Levels of a hybrid string potential for bottomonium, bounded by its classical partition function

In the continuum in three dimensions, H = −0.2∇² + V(r), in GeV and GeV⁻¹, for two quarks of mass 5, with V(r) = √(1.25 + 0.04r²) + 0.05/r. Bound the lowest level E for ℓ = 0, 1, 2, 4, 8, 9 and 10, from integrals of the Boltzmann factor e^(−tV). Errors, in brackets, are relative to the kinetic energy.

Bounds are rounded outwards (lower ones down, upper ones up). Errors come from the printed numbers, unless stated otherwise.

Dividing out r^ℓ makes each of these levels a ground state in D = 3 + 2ℓ dimensions. There the classical partition function is Z = cJ/(0.2t)^(D/2), with J = ∫r^(D−1) e^(−tV) dr and c = 2^(1−D)/Γ(D/2). Golden–Thompson gives e^(−tE) ≤ Z for every t (Symanzik's bound). One can instead bound the kinetic energy by the density's entropy (log-Sobolev), and then use Gibbs' variational principle. That raises the bound to E ≥ (D ln(e/2) − ln Z)/t, which is exact for an oscillator. For comparison, Hardy's inequality gives E ≥ min[V + 0.05(D − 2)²/r²]. From above, ψ = e^(−tV/2) has the energy ⟨V⟩ + 0.05t²⟨V′²⟩, where V′ = 0.05(8r/√(125 + 4r²) − 1/r²). Integrals are enclosed in interval arithmetic, and errors are measured from the middle of a validated node count's interval.

For ℓ = 0, D = 3, c = 1/(2√π) and 1.32117 < E < 1.32118, with a kinetic energy near 0.0776.
- Hardy's inequality gives the minimum of V + 0.05/r², at r ≈ 1.5, so E ≥ 1.2131 (139%).
- Symanzik, at t = 26: J ≈ 1.523×10⁻¹³ and ln Z ≈ −33.251, so E ≥ 1.2788 (55%).
- Log-Sobolev, at t = 19: J ≈ 8.43968×10⁻¹⁰, so tE is at least about 0.92056 + 24.16092, and E ≥ 1.3200 (1.5%). Numerically, Gibbs' step causes 85% of the unrounded error.
- The trial state, at t = 17: ⟨V⟩ ≈ 1.25092 and ⟨V′²⟩ ≈ 0.005487644, so E ≤ 1.3303 (12%).

The log-Sobolev bound in the other sectors:
ℓ | c | t | J | ln Z | lower
1 | 1/(12√π) | 18.8 | 6.365316×10⁻⁹ | −25.240721 | 1.42420 (0.089%)
2 | 1/(120√π) | 19 | 4.588811×10⁻⁸ | −26.929420 | 1.53038 (0.074%)
4 | 1/(30240√π) | 19.5 | 5.144321×10⁻⁶ | −30.552274 | 1.73987 (0.13%)
8 | 1/(17643225600√π) | 20.8 | 0.3794086 | −38.677517 | 2.13979 (0.17%)
9 | 1/(670442572800√π) | 21 | 10.62586 | −40.508666 | 2.23583 (0.18%)
10 | 1/(28158588057600√π) | 21.5 | 193.9422 | −43.047751 | 2.33048 (0.18%)

The other two lower bounds, the trial state's upper bound, and the true level with its uncertified kinetic energy:
ℓ | Hardy | Symanzik | trial state | E between | ⟨T⟩
1 | 1.315 (82%) | 1.353 (54%) | 1.4255 (0.89%) | 1.424318 and 1.424319 | 0.133
2 | 1.424 (58%) | 1.432 (53%) | 1.53105 (0.29%) | 1.530516 and 1.530517 | 0.185
4 | 1.639 (36%) | 1.588 (54%) | 1.7413 (0.38%) | 1.740225 and 1.740226 | 0.282
8 | 2.049 (20%) | 1.893 (54%) | 2.1431 (0.55%) | 2.140581 and 2.140582 | 0.457
9 | 2.147 (18%) | 1.967 (54%) | 2.2396 (0.57%) | 2.236745 and 2.236746 | 0.498
10 | 2.243 (16%) | 2.040 (54%) | 2.3346 (0.59%) | 2.331458 and 2.331459 | 0.537

Hardy beats Symanzik for ℓ = 4, 8, 9 and 10, but never beats log-Sobolev here.